Choosing operators to bound an observable: three empty orbitals and two lone pairs of the molecule [CH2]=[Ca] with its C–Ca bond stretched to 3.30 Å

The molecule CH₂Ca (SMILES [CH2]=[Ca]), with its C–Ca bond stretched from 2.22 to 3.30 Å. Its heavy atoms lie in the xy plane. We keep 4 electrons in 5 localized RHF/def2-SVP orbitals, and freeze the other 24. Filled in the mean field: 1 = sp(C), 2 = s(Ca). Empty: 3 = p(Ca), 4 = pz(Ca), 5 = p(C).

Let a_p and b_p remove an up and a down electron from orbital p, and E_pq = a_p†a_q + b_p†b_q. Then H = Σ h_pq E_pq + ½ Σ (pq|rs) (E_pq E_rs − δ_qr E_ps) is defined by these rounded integrals, with h_pq = h_qp and (pq|rs) = (qp|rs) = (rs|pq). Any others are set to zero. That can drop small repulsion integrals, apart from their mean field, which we add to h. With that and the rounding, this H is only a model of the active space. Energies are in millihartree.
h11 = −1402, h22 = −766, h33 = −594, h44 = −597, h55 = −1167, h12 = −61, h13 = 11, h15 = 27, h23 = 22, h25 = 156, h35 = −16
(11|11) = 612, (11|22) = 179, (11|33) = 149, (11|44) = 150, (11|55) = 508, (22|22) = 214, (22|33) = 216, (22|44) = 215, (22|55) = 185, (33|33) = 241, (33|44) = 212, (33|55) = 153, (44|44) = 242, (44|55) = 152, (55|55) = 562
(12|12) = 7, (15|15) = 67, (23|23) = 48, (24|24) = 47, (25|25) = 31, (34|34) = 15, (35|35) = 4, (45|45) = 5
(11|12) = 18, (11|13) = −11, (11|15) = −3, (11|23) = −8, (11|25) = −91, (11|35) = −4, (22|12) = 4, (22|15) = −14, (22|23) = −7, (22|25) = 7, (33|15) = −12, (33|23) = 2, (33|25) = 18, (44|12) = 2, (44|15) = −12, (44|25) = 19, (55|12) = 14, (55|13) = −9, (55|15) = −4, (55|23) = −15, (55|25) = −103, (55|35) = −6
(12|15) = −18, (12|25) = −4, (13|23) = −3, (13|25) = 3, (14|24) = −2, (15|23) = 3, (23|25) = 3, (23|35) = 14, (24|45) = 14

E₀ is the lowest energy of this finite-basis H for 4 electrons with total spin 0. ⟨H⟩ is linear in the moments γ_pq = ⟨E_pq⟩ and Γ(pq|rs) = ⟨E_pq E_rs⟩ − δ_qr γ_ps, the spin-free one- and two-electron reduced density matrices (RDMs). As H is real, we can take the state to be real, with γ_pq = γ_qp and Γ(pq|rs) = Γ(rs|pq) = Γ(qp|sr). Minimizing ⟨H⟩ over all values of the moments that meet a chosen set of necessary conditions is a semidefinite program, and gives a lower bound (the variational 2-RDM method, or bootstrap).

Our operators are the excitations E_pq, the triplet excitations M_pq = √6 b_p†a_q, the singlet pairs S_pq = b_q a_p + b_p a_q, the triplet pairs T_pq = √6 a_q a_p, the hole pairs S† and T†, and c_p = √2 a_p and c†. The square roots only clear fractions. Averaging a state over all directions of its spin leaves γ and Γ unchanged, so we always do so, for trial states too. Then γ and Γ determine the averages of our operators' products. Normal ordering gives
⟨E_pq†E_rs⟩ = δ_pr γ_qs + Γ(qp|rs)
⟨M_pq†M_rs⟩ = 3δ_pr γ_qs − Γ(qp|rs) − 2Γ(qs|rp)
⟨S_pq†S_rs⟩ = Γ(pr|qs) + Γ(ps|qr)
⟨T_pq†T_rs⟩ = Γ(pr|qs) − Γ(ps|qr)

The N-representability conditions that we impose are:
- Sum rules, two for the number of electrons and one for the total spin: Σ γ_pp = 4, Σ_r Γ(pq|rr) = 3γ_pq and Σ_r Γ(pr|rq) = 0.
- Box bounds: 0 ≤ γ_pp ≤ 2, 0 ≤ Γ(pp|qq) ≤ 4, and any other γ is within ±1 and Γ within ±2.
- ⟨A†A⟩ ≥ 0 for each single operator A above.
- The square O†O has ⟨O†O⟩ ≥ 0 for every real combination O of the operators in a chosen basis, so that their moment matrix ⟨A†B⟩ is positive semidefinite. It has a block for each type of operator, and the constant 1 counts as type E. Complete blocks give the P (S, T), Q (S†, T†) and G (E, M) conditions.

This H is small enough to diagonalize, so we do that first. To make a trial state, we take the main kets of the exact lowest state, and optimize and round their amplitudes. This trial state, which we don't normalize, gives an upper bound. In its kets, pq creates the singlet pair a_p†b_q† + a_q†b_p†, and pp creates a_p†b_p†.
ψ = 100|11 22⟩ − 17|11 33⟩ − 17|22 55⟩ − 16|11 44⟩ − 3|11 35⟩ − 3|11 55⟩ + 3|33 55⟩ + 3|44 55⟩ + 2|11 23⟩ + 2|11 25⟩ − 2|12 33⟩ − |12 44⟩ − |25 44⟩
Its energy is U ≈ −2836.504, and its correlation energy, counted from its first ket, is 29. The orbitals hold 1.94, 1.89, 0.06, 0.05 and 0.06 electrons. By the gap we mean U minus the lower bound, and by a gain or loss a rise or fall of the lower bound. We also solve with complete blocks beforehand, and use that bound and E₀ to judge our progress and decide when to stop.

We want to bound X = γ55 in the lowest state with this number and spin. It is the number of electrons in orbital 5, and is 0.061 in ψ. That lowest state has ⟨H⟩ ≤ U, so we add that to the conditions, and find the least and the greatest X that they allow. We start from 15 operators, add 25 by a greedy search for the energy's bound, and drop 3 that add little to it. That gives this basis:
Block E: all but E12, E14, E24, E31, E34, E41, E42, E43, E44, E45, E51 and E54
Block S: S24, S25, S33, S44, S45
Block S†: all but S34† and S45†
Block T: T13, T15, T23, T25, T35

We first find the interval that complete blocks allow, so that we can stop if ours gets nearly as narrow. At each step we look for single operators or groups of up to three that would rule out the solution at either end, and shortlist them by cheap estimates that use ψ. We try each candidate by solving for both ends again, and keep the one that narrows the interval most per operator. Those that we show or work through are picked afterwards: the winner, the best for each end and for the energy, and a sample that favours the better ones. We give each with the lowest eigenvalue that its block would have at each end's solution, and with what it would gain for the energy's own lower bound. The ends are rounded outwards, and their rises and falls follow from the rounded ends. Choices are made before rounding, and ties or very near ties are broken arbitrarily. Gains, losses and computed bounds follow from the rounded gaps, so a very small gain or loss shows as zero. Moments, matrix entries, weights and other diagnostics are each rounded from unrounded values, so they can disagree in the last digits, or show as zero when small. Numbers are computed in floating point unless they are called proved. Proved bounds are also rounded outwards, and the proof rounds U up. By the minimizer we mean the optimal moments, taken near their analytic centre if they aren't unique.

Step 1. Now 0.001 ≤ X ≤ 0.720, and the gap is 28.23. We try 23 candidates, and show 7.
The solution with the greatest X has Γ(24|24) = −0.86 (−0.30 in ψ; coefficient 47 in ⟨H⟩, counting every term with this moment), Γ(22|22) = 0.69 (1.89 in ψ) and Γ(44|44) = 0.01. For O = S44 + 0.7 S22,
⟨O†O⟩ = 2Γ(44|44) + 0.98Γ(22|22) + 2.8Γ(24|24) = 0.02 + 0.68 − 2.41 = −1.71, against 1.1 in ψ.
add | eigenvalue at the least X | at the greatest | rise of the least X | fall of the greatest | gain for the energy
E51 | −0.011 | −0.058 | 0.002 | 0.019 | 0.48
M15, M51 | −0.029 | 0.65 | 0.002 | 0.000 | 0.00
M24, M41, M42 | −0.033 | −1.9 | 0.000 | 0.089 | 4.14
M45, M54 | −2.7 | −1.3 | 0.001 | 0.005 | 0.37
S13 | −0.0015 | −0.57 | 0.000 | 0.004 | 0.14
S22 | −0.19 | −1.2 | 0.000 | 0.179 | 7.58
S34† | −0.000026 | −0.39 | 0.000 | 0.013 | 0.02
We keep S22, which takes a singlet pair from s(Ca).

Step 2. Now 0.001 ≤ X ≤ 0.541, and the gap is 20.65. We try 21 candidates, and show 6.
The solution with the greatest X has Γ(25|33) = −0.14 (0.00 in ψ; coefficient 36 in ⟨H⟩) and Γ(35|53) = 0.06 (0.00 in ψ; coefficient 4 in ⟨H⟩). For A = T35, B = T23 and C = T12,
⟨A†A⟩ = Γ(33|55) − Γ(35|53) = 0.025
⟨A†B⟩ = Γ(23|35) − Γ(25|33) = 0.063, ⟨B†B⟩ = Γ(22|33) − Γ(23|32) = 0.17
⟨A†C⟩ = Γ(13|25) − Γ(15|23) = 0.25, ⟨B†C⟩ = Γ(12|23) − Γ(13|22) = −0.21, ⟨C†C⟩ = Γ(11|22) − Γ(12|21) = 3.78
So O = A − 0.4B − 0.1C has ⟨O†O⟩ = −0.027, against 0.060 in ψ.
add | at the least | at the greatest | rise | fall | energy
E51 | −0.011 | −0.064 | 0.003 | 0.020 | 0.62
S13 | −0.019 | −0.46 | 0.000 | 0.008 | 0.34
S15 | −0.014 | −0.039 | 0.000 | 0.002 | 0.07
S55 | −2.3 | −2.6 | 0.004 | 0.043 | 4.37
S34† | −0.000002 | −0.074 | 0.000 | 0.004 | 0.01
T12 | −0.0012 | −0.029 | 0.000 | 0.001 | 0.00
We keep S55, which takes a singlet pair from p(C).

Step 3. Now 0.005 ≤ X ≤ 0.498, and the gap is 16.28. We try 22 candidates, and show 8.
The solution with the greatest X has Γ(25|55) = 0.19 (0.00 in ψ; coefficient −206 in ⟨H⟩), Γ(11|11) = 1.68, Γ(12|15) = 0.02, Γ(15|15) = −0.40, Γ(22|55) = 0.56, Γ(25|52) = 0.19 and Γ(55|55) = 0.109. For O = S55 − 0.4 S25 + 0.2 S11,
⟨O†O⟩ = 2Γ(55|55) + 0.16[Γ(22|55) + Γ(25|52)] + 0.08Γ(11|11) − 1.6Γ(25|55) + 0.8Γ(15|15) − 0.32Γ(12|15) = 0.218 + 0.120 + 0.134 − 0.304 − 0.320 − 0.006 = −0.158, against 0.016 in ψ.
add | at the least | at the greatest | rise | fall | energy
E12 | −0.0058 | −0.11 | 0.001 | 0.027 | 1.33
E24, E42 | −0.015 | 0 | 0.001 | 0.000 | 0.00
M11, M21 | −0.017 | 0.0080 | 0.002 | 0.000 | 1.01
M15, M51 | −0.033 | 0.25 | 0.003 | 0.000 | 0.02
S11 | −0.033 | −0.16 | 0.007 | 0.037 | 5.47
S12 | −0.015 | −0.40 | 0.001 | 0.037 | 1.66
S13 | −0.057 | −0.38 | 0.001 | 0.015 | 0.64
S34 | −0.016 | −0.13 | 0.001 | 0.002 | 0.25
We keep S11, which takes a singlet pair from sp(C).

Step 4. Now 0.012 ≤ X ≤ 0.461, and the gap is 10.81. We try 21 candidates, and show 5.
The solution with the greatest X has Γ(14|24) = 0.34 (0.02 in ψ; coefficient −4 in ⟨H⟩), Γ(11|22) = 2.86, Γ(12|21) = −1.30, Γ(12|22) = 0.13, Γ(22|22) = 1.28, Γ(24|24) = −0.25 and Γ(44|44) = 0.05. For O = S44 − 0.4 S12 + 0.2 S22,
⟨O†O⟩ = 2Γ(44|44) + 0.16[Γ(11|22) + Γ(12|21)] + 0.08Γ(22|22) − 1.6Γ(14|24) + 0.8Γ(24|24) − 0.32Γ(12|22) = 0.10 + 0.25 + 0.10 − 0.54 − 0.20 − 0.04 = −0.33, against 0.27 in ψ.
add | at the least | at the greatest | rise | fall | energy
E24, E42, E43 | −0.084 | −0.043 | 0.001 | 0.000 | 0.02
E31 | −0.0035 | −0.043 | 0.000 | 0.013 | 0.43
S12 | −0.022 | −0.46 | 0.001 | 0.059 | 1.71
S23 | −0.21 | −0.42 | 0.001 | 0.027 | 0.64
S45† | −0.000005 | −0.032 | 0.000 | 0.001 | 0.02
We keep S12, which takes a singlet pair from sp(C) and s(Ca).

Step 5. Now 0.013 ≤ X ≤ 0.402, and the gap is 9.10. We try 20 candidates, and show 6.
The solution with the greatest X has Γ(24|34) = −0.22 (−0.01 in ψ; coefficient 0 in ⟨H⟩), Γ(22|33) = 0.05, Γ(23|32) = −0.05 and Γ(44|44) = 0.05. For O = S23 + 0.9 S44,
⟨O†O⟩ = [Γ(22|33) + Γ(23|32)] + 1.62Γ(44|44) + 3.6Γ(24|34) = 0.00 + 0.08 − 0.79 = −0.71, against 0.061 in ψ.
add | at the least | at the greatest | rise | fall | energy
E12 | −0.010 | −0.077 | 0.001 | 0.019 | 0.88
E51 | −0.010 | −0.14 | 0.001 | 0.021 | 0.50
S13 | −0.10 | −0.30 | 0.000 | 0.009 | 0.16
S14 | −0.0019 | −0.11 | 0.000 | 0.012 | 0.12
S15 | −0.020 | −0.046 | 0.000 | 0.007 | 0.04
S23 | −0.28 | −0.51 | 0.001 | 0.029 | 0.63
We keep S23, which takes a singlet pair from s(Ca) and p(Ca).

Step 6. Now 0.014 ≤ X ≤ 0.373, and the gap is 8.47. We try 18 candidates, and show 5.
The solution with the greatest X has Γ(34|54) = 0.53 (0.01 in ψ; coefficient 0 in ⟨H⟩), Γ(33|55) = 0.13, Γ(35|53) = −0.03 and Γ(44|44) = 0.05. For O = S35 − S44,
⟨O†O⟩ = [Γ(33|55) + Γ(35|53)] + 2Γ(44|44) − 4Γ(34|54) = 0.10 + 0.10 − 2.12 = −1.92, against 0.07 in ψ.
add | at the least | at the greatest | rise | fall | energy
S13 | −0.011 | −0.095 | 0.000 | 0.002 | 0.05
S14 | −0.012 | −0.19 | 0.001 | 0.014 | 0.21
S15 | −0.0091 | −0.052 | 0.001 | 0.009 | 0.13
S35 | −0.64 | −1.0 | 0.003 | 0.065 | 1.64
T14, T24, T34 | −0.014 | −0.27 | 0.001 | 0.020 | 1.45
We keep S35, which takes a singlet pair from p(Ca) and p(C).

Step 7. Now 0.017 ≤ X ≤ 0.308, and the gap is 6.83. We try 17 candidates, and show 9.
The solution with the least X has Γ(11|22) = 3.77 (3.67 in ψ) and Γ(14|42) = −0.032 (−0.003 in ψ; coefficient −4 in ⟨H⟩). For A = M44, B = M12 and C = M11,
⟨A†A⟩ = 3γ44 − 3Γ(44|44) = 0
⟨A†B⟩ = −Γ(12|44) − 2Γ(14|42) = 0.044, ⟨B†B⟩ = 3γ22 − 2Γ(11|22) − Γ(12|21) = 0.01
⟨A†C⟩ = −Γ(11|44) − 2Γ(14|41) = −0.02, ⟨B†C⟩ = 3γ12 − 3Γ(11|12) = 0.01, ⟨C†C⟩ = 3γ11 − 3Γ(11|11) = 0.01
So O = A − 0.8B + 0.4C has ⟨O†O⟩ = −0.085, against 0.10 in ψ.
add | at the least | at the greatest | rise | fall | energy
E12 | −0.0038 | −0.031 | 0.000 | 0.004 | 0.51
E31 | −0.0041 | −0.0040 | 0.000 | 0.002 | 0.09
E51 | −0.010 | −0.13 | 0.000 | 0.019 | 0.38
M11, M12, M44 | −0.042 | −0.16 | 0.001 | 0.021 | 0.83
M12, M44 | −0.037 | −0.13 | 0.000 | 0.017 | 0.58
M15, M44, M51 | −0.055 | −0.11 | 0.000 | 0.002 | 0.04
S15 | −0.011 | −0.067 | 0.000 | 0.013 | 0.12
S34 | −0.013 | −0.20 | 0.000 | 0.021 | 0.44
S45† | −0.00018 | −0.0083 | 0.000 | 0.001 | 0.00
We keep S34, which takes a singlet pair from p(Ca) and pz(Ca).

Step 8. Now 0.017 ≤ X ≤ 0.287, and the gap is 6.39. We try 17 candidates, and show 9.
The solution with the greatest X has γ22 = 1.73 (1.89 in ψ) and Γ(12|31) = 0.04 (−0.03 in ψ; coefficient 0 in ⟨H⟩). For A = E12, B = E13 and C = E15,
⟨A†A⟩ = γ22 + Γ(12|21) = 0.038
⟨A†B⟩ = γ23 + Γ(12|31) = 0.074, ⟨B†B⟩ = γ33 + Γ(13|31) = 0.09
⟨A†C⟩ = γ25 + Γ(12|51) = −0.06, ⟨B†C⟩ = γ35 + Γ(13|51) = 0.05, ⟨C†C⟩ = γ55 + Γ(15|51) = 0.17
So O = A − 0.7B + 0.4C has ⟨O†O⟩ = −0.070, against 0.065 in ψ.
add | at the least | at the greatest | rise | fall | energy
E12 | −0.0044 | −0.092 | 0.000 | 0.015 | 0.81
E31 | −0.0028 | −0.0023 | 0.000 | 0.004 | 0.05
E51 | −0.0094 | −0.11 | 0.000 | 0.013 | 0.32
M12, M22 | −0.035 | 0.022 | 0.001 | 0.000 | 0.57
M12, M22, M55 | −0.038 | −0.19 | 0.001 | 0.020 | 0.94
M12, M44 | −0.038 | −0.092 | 0.001 | 0.014 | 0.57
S14 | −0.014 | −0.072 | 0.000 | 0.010 | 0.21
S34† | −0.00070 | −0.0047 | 0.000 | 0.000 | 0.02
T14, T24, T34 | −0.012 | −0.16 | 0.000 | 0.017 | 0.69
We keep E12, which moves an electron from s(Ca) to sp(C).

Step 9. Now 0.017 ≤ X ≤ 0.272, and the gap is 5.58. We try 15 candidates, and show 7.
The solution with the greatest X has Γ(14|45) = 0.20 (0.00 in ψ; coefficient 0 in ⟨H⟩), Γ(11|44) = 0.06, Γ(14|41) = 0, Γ(15|44) = −0.05, Γ(44|55) = 0.06 and Γ(45|54) = −0.06. For O = S45 − 0.8 S14,
⟨O†O⟩ = [Γ(44|55) + Γ(45|54)] + 0.64[Γ(11|44) + Γ(14|41)] − 1.6[Γ(14|45) + Γ(15|44)] = 0.000 + 0.038 − 0.240 = −0.202, against 0.032 in ψ.
add | at the least | at the greatest | rise | fall | energy
E14, E24, E42 | −0.026 | −0.12 | 0.001 | 0.015 | 0.33
E51 | −0.0090 | −0.071 | 0.000 | 0.013 | 0.49
M12, M22 | −0.038 | −0.053 | 0.001 | 0.001 | 0.39
M12, M22, M44 | −0.061 | −0.23 | 0.001 | 0.017 | 0.51
S13 | −0.023 | −0.093 | 0.000 | 0.003 | 0.07
S14 | −0.019 | −0.14 | 0.000 | 0.014 | 0.24
T15†, T25† | −0.00090 | −0.15 | 0.000 | 0.020 | 0.23
We keep S14, which takes a singlet pair from sp(C) and pz(Ca).

Step 10. Now 0.017 ≤ X ≤ 0.258, and the gap is 5.34. We try 14 candidates, and show 8.
The solution with the greatest X has Γ(15|23) = −0.19 (0.00 in ψ; coefficient 6 in ⟨H⟩) and Γ(15|51) = −0.10 (0.00 in ψ; coefficient 67 in ⟨H⟩). For A = E23, B = E15, C = E32 and D = E51,
⟨A†A⟩ = γ33 + Γ(23|32) = 0.085
⟨A†B⟩ = Γ(15|32) = 0.028, ⟨B†B⟩ = γ55 + Γ(15|51) = 0.161
⟨A†C⟩ = Γ(23|23) = −0.301, ⟨B†C⟩ = Γ(15|23) = −0.190, ⟨C†C⟩ = γ22 + Γ(23|32) = 1.76
⟨A†D⟩ = Γ(15|23) = −0.190, ⟨B†D⟩ = Γ(15|15) = −0.445, ⟨C†D⟩ = Γ(15|32) = 0.03, ⟨D†D⟩ = γ11 + Γ(15|51) = 1.75
So O = A + 0.9B + 0.3C + 0.3D has ⟨O†O⟩ = −0.050, against 0.078 in ψ.
add | at the least | at the greatest | rise | fall | energy
E14, E24, E54 | −0.015 | −0.13 | 0.001 | 0.014 | 0.10
E14, E54 | −0.0014 | −0.090 | 0.000 | 0.009 | 0.02
E51 | −0.0088 | −0.085 | 0.001 | 0.016 | 0.42
M12, M44 | −0.034 | −0.046 | 0.001 | 0.007 | 0.24
M15, M22, M51 | −0.047 | 0.036 | 0.001 | 0.000 | 0.19
T12 | −0.00053 | −0.0072 | 0.000 | 0.001 | 0.06
T14, T24 | −0.0088 | −0.12 | 0.001 | 0.012 | 0.24
T15†, T25† | −0.0025 | −0.10 | 0.000 | 0.011 | 0.19
We keep E51, which moves an electron from sp(C) to p(C).

Step 11. Now 0.018 ≤ X ≤ 0.242, and the gap is 4.92. We try 12 candidates, and show 8.
The solution with the greatest X has Γ(12|33) = −0.019 (0.012 in ψ; coefficient 0 in ⟨H⟩), Γ(11|33) = 0.085, Γ(13|31) = −0.034, Γ(13|32) = −0.015, Γ(22|33) = 0.005 and Γ(23|32) = 0.004. For O = S23 + 0.6 S13,
⟨O†O⟩ = [Γ(22|33) + Γ(23|32)] + 0.36[Γ(11|33) + Γ(13|31)] + 1.2[Γ(12|33) + Γ(13|32)] = 0.0090 + 0.0184 − 0.0408 = −0.0134, against 0.030 in ψ.
add | at the least | at the greatest | rise | fall | energy
E14, E24, E54 | −0.012 | −0.083 | 0.000 | 0.011 | 0.08
M12, M44 | −0.033 | −0.039 | 0.001 | 0.006 | 0.25
M15, M22, M51 | −0.045 | 0.036 | 0.001 | 0.000 | 0.28
S13 | −0.0062 | −0.023 | 0.000 | 0.002 | 0.06
S15 | −0.013 | −0.0027 | 0.000 | 0.001 | 0.00
T12 | −0.00068 | −0.0013 | 0.000 | 0.001 | 0.04
T14, T24 | −0.0091 | −0.12 | 0.000 | 0.012 | 0.22
T15†, T25† | −0.0033 | −0.076 | 0.000 | 0.011 | 0.18
We keep T14 and T24.

Step 12. Now 0.018 ≤ X ≤ 0.230, and the gap is 4.70. We try 14 candidates, and show 8.
The solution with the least X has Γ(11|22) = 3.769 (3.67 in ψ), Γ(14|42) = −0.021 (−0.003 in ψ; coefficient −4 in ⟨H⟩), γ22 = 1.888, γ44 = 0.055, Γ(12|21) = −1.882, Γ(12|44) = 0.016 and Γ(44|44) = 0.055. For O = M44 − 0.9 M12,
⟨O†O⟩ = [3γ44 − 3Γ(44|44)] + 0.81[3γ22 − 2Γ(11|22) − Γ(12|21)] + 1.8[Γ(12|44) + 2Γ(14|42)] = 0.000 + 0.006 − 0.047 = −0.041, against 0.13 in ψ.
add | at the least | at the greatest | rise | fall | energy
E14, E24, E42 | −0.016 | 0 | 0.001 | 0.000 | 0.01
M12, M44 | −0.023 | −0.0019 | 0.001 | 0.000 | 0.07
M14, M34, M43 | −0.0037 | −0.18 | 0.000 | 0.001 | 0.00
M15, M22, M51 | −0.038 | 0.067 | 0.001 | 0.000 | 0.15
S13 | −0.0093 | −0.19 | 0.000 | 0.002 | 0.09
S15 | −0.0066 | −0.012 | 0.000 | 0.001 | 0.03
T45 | −0.0020 | −0.030 | 0.000 | 0.008 | 0.03
T12†, T13†, T15† | 0.0083 | −0.017 | 0.000 | 0.003 | 0.00
We keep T45, which takes a triplet pair from pz(Ca) and p(C).

Step 13. Now 0.018 ≤ X ≤ 0.222, and the gap is 4.67. We try 13 candidates, and show 7.
The solution with the greatest X has Γ(14|45) = 0.04 (0.00 in ψ; coefficient 0 in ⟨H⟩) and Γ(35|44) = 0.020 (0.000 in ψ; coefficient 0 in ⟨H⟩). For A = T34, B = T14 and C = T45,
⟨A†A⟩ = Γ(33|44) − Γ(34|43) = 0
⟨A†B⟩ = Γ(13|44) − Γ(14|43) = 0.009, ⟨B†B⟩ = Γ(11|44) − Γ(14|41) = 0.03
⟨A†C⟩ = Γ(34|45) − Γ(35|44) = −0.038, ⟨B†C⟩ = Γ(14|45) − Γ(15|44) = 0.048, ⟨C†C⟩ = Γ(44|55) − Γ(45|54) = 0.16
So O = A − 0.5B + 0.4C has ⟨O†O⟩ = −0.026, against 0.036 in ψ.
add | at the least | at the greatest | rise | fall | energy
E14, E24, E42 | −0.015 | 0 | 0.001 | 0.000 | 0.01
E31 | −0.0032 | −0.0011 | 0.001 | 0.000 | 0.09
M12, M22, M44 | −0.036 | 0.0024 | 0.001 | 0.000 | 0.17
M12, M44 | −0.023 | 0.015 | 0.001 | 0.000 | 0.07
M15, M22, M51 | −0.038 | 0.056 | 0.001 | 0.000 | 0.16
S13 | −0.0090 | −0.20 | 0.000 | 0.002 | 0.11
T34 | −0.0017 | −0.021 | 0.000 | 0.001 | 0.06
We keep S13, which takes a singlet pair from sp(C) and p(Ca).

Step 14. Now 0.018 ≤ X ≤ 0.220, and the gap is 4.56. We try 12 candidates, and show 6.
The solution with the greatest X has Γ(14|45) = 0.05 (0.00 in ψ; coefficient 0 in ⟨H⟩) and Γ(35|44) = 0.023 (0.000 in ψ; coefficient 0 in ⟨H⟩). For A = T34, B = T14 and C = T45,
⟨A†A⟩ = Γ(33|44) − Γ(34|43) = 0
⟨A†B⟩ = Γ(13|44) − Γ(14|43) = 0.023, ⟨B†B⟩ = Γ(11|44) − Γ(14|41) = 0.06
⟨A†C⟩ = Γ(34|45) − Γ(35|44) = −0.045, ⟨B†C⟩ = Γ(14|45) − Γ(15|44) = 0.06, ⟨C†C⟩ = Γ(44|55) − Γ(45|54) = 0.12
So O = A − 0.5B + 0.5C has ⟨O†O⟩ = −0.053, against 0.037 in ψ.
add | at the least | at the greatest | rise | fall | energy
E14, E24, E54 | −0.0064 | −0.020 | 0.001 | 0.000 | 0.00
E31 | −0.0029 | −0.0013 | 0.001 | 0.000 | 0.11
M12, M22, M44 | −0.033 | 0.0070 | 0.001 | 0.000 | 0.16
M12, M44 | −0.022 | 0.017 | 0.001 | 0.000 | 0.05
M15, M23, M32 | −0.041 | 0.044 | 0.001 | 0.000 | 0.07
T34 | −0.00076 | −0.036 | 0.001 | 0.003 | 0.09
We keep T34, which takes a triplet pair from p(Ca) and pz(Ca).

Step 15. Now 0.019 ≤ X ≤ 0.217, and the gap is 4.47. We try 10 candidates, and show 9.
The solution with the greatest X has Γ(14|45) = 0.06 (0.00 in ψ; coefficient 0 in ⟨H⟩) and Γ(11|55) = 0.15 (0.01 in ψ). For A = M44, B = M15 and C = M51,
⟨A†A⟩ = 3γ44 − 3Γ(44|44) = 0.022
⟨A†B⟩ = −2Γ(14|45) − Γ(15|44) = −0.094, ⟨B†B⟩ = 3γ55 − 2Γ(11|55) − Γ(15|51) = 0.410
⟨A†C⟩ = −2Γ(14|45) − Γ(15|44) = −0.09, ⟨B†C⟩ = −3Γ(15|15) = 1.27, ⟨C†C⟩ = 3γ11 − 2Γ(11|55) − Γ(15|51) = 5.32
So O = A + 0.6B − 0.1C has ⟨O†O⟩ = −0.024, against 0.0004 in ψ.
add | at the least | at the greatest | rise | fall | energy
E14, E24, E42 | −0.015 | 0 | 0.001 | 0.000 | 0.10
E14, E24, E54 | −0.0058 | −0.030 | 0.000 | 0.001 | 0.01
E14, E45, E54 | −0.0041 | −0.030 | 0.000 | 0.001 | 0.02
E31 | −0.0026 | −0.0015 | 0.000 | 0.001 | 0.15
M12, M44 | −0.022 | 0.016 | 0.000 | 0.000 | 0.09
M15, M23, M32 | −0.040 | 0.022 | 0.000 | 0.000 | 0.18
M15, M44, M51 | −0.028 | −0.021 | 0.000 | 0.001 | 0.17
S15 | −0.011 | −0.033 | 0.000 | 0.001 | 0.08
T12 | −0.0016 | −0.0055 | 0.000 | 0.001 | 0.07
We keep E31, which moves an electron from sp(C) to p(Ca).

Step 16. Now 0.019 ≤ X ≤ 0.216, and the gap is 4.32. We try 10 candidates, and show 8.
The solution with the least X has γ55 = 0.019 (0.06 in ψ), Γ(14|45) = 0.019 (0.000 in ψ; coefficient 0 in ⟨H⟩), γ11 = 1.98, γ44 = 0.054, Γ(11|55) = 0.002, Γ(15|15) = −0.180, Γ(15|44) = −0.007, Γ(15|51) = −0.001 and Γ(44|44) = 0.054. For O = M44 + 0.9 M15 − 0.1 M51,
⟨O†O⟩ = [3γ44 − 3Γ(44|44)] + 0.81[3γ55 − 2Γ(11|55) − Γ(15|51)] + 0.01[3γ11 − 2Γ(11|55) − Γ(15|51)] − 1.6[2Γ(14|45) + Γ(15|44)] + 0.54Γ(15|15) = 0.000 + 0.044 + 0.059 − 0.050 − 0.097 = −0.044, against 0.017 in ψ.
add | at the least | at the greatest | rise | fall | energy
E14, E24, E54 | −0.0048 | −0.024 | 0.000 | 0.001 | 0.00
E14, E45, E54 | −0.0027 | −0.025 | 0.000 | 0.002 | 0.01
E14, E54 | 0 | −0.020 | 0.000 | 0.001 | 0.00
M12, M44 | −0.021 | 0.016 | 0.001 | 0.000 | 0.06
M15, M23, M32 | −0.040 | 0.025 | 0.001 | 0.000 | 0.14
M15, M44, M51 | −0.027 | −0.016 | 0.000 | 0.001 | 0.11
M22, M44, M55 | −0.0057 | −0.022 | 0.000 | 0.001 | 0.02
T12 | −0.0032 | −0.012 | 0.000 | 0.003 | 0.14
We keep T12, which takes a triplet pair from sp(C) and s(Ca).

We have added 17 operators. We stop here to keep the program small. A greedy search for the energy's bound, in which we allow larger groups, would have added E12, E51, M12, M15, M22, M23, M32, M51, S11, S12, S22, S23, S34, S35, S55, T24 and T34 instead.
basis | least X | greatest X | energy's gap
chosen for X | 0.019 | 0.213 | 4.18
chosen for the energy | 0.022 | 0.242 | 3.86
complete | 0.025 | 0.198 | 3.14

For a proof, we bound H + fX from below with our basis, where 1/|f| is about the multiplier of the energy condition at each end. The certificates, rounded to rational numbers and verified in exact arithmetic, prove that in every state with this number and spin:
⟨H⟩ + 210X ≥ −2832.37, so ⟨H⟩ ≤ −2836.50 gives X ≥ 0.019.
⟨H⟩ − 50X ≥ −2847.12, so ⟨H⟩ ≤ −2836.50 gives X ≤ 0.213.
So we have proved 0.019 ≤ X ≤ 0.213 in the lowest state of this H with this number and spin. The exact state from our earlier diagonalization has X ≈ 0.061.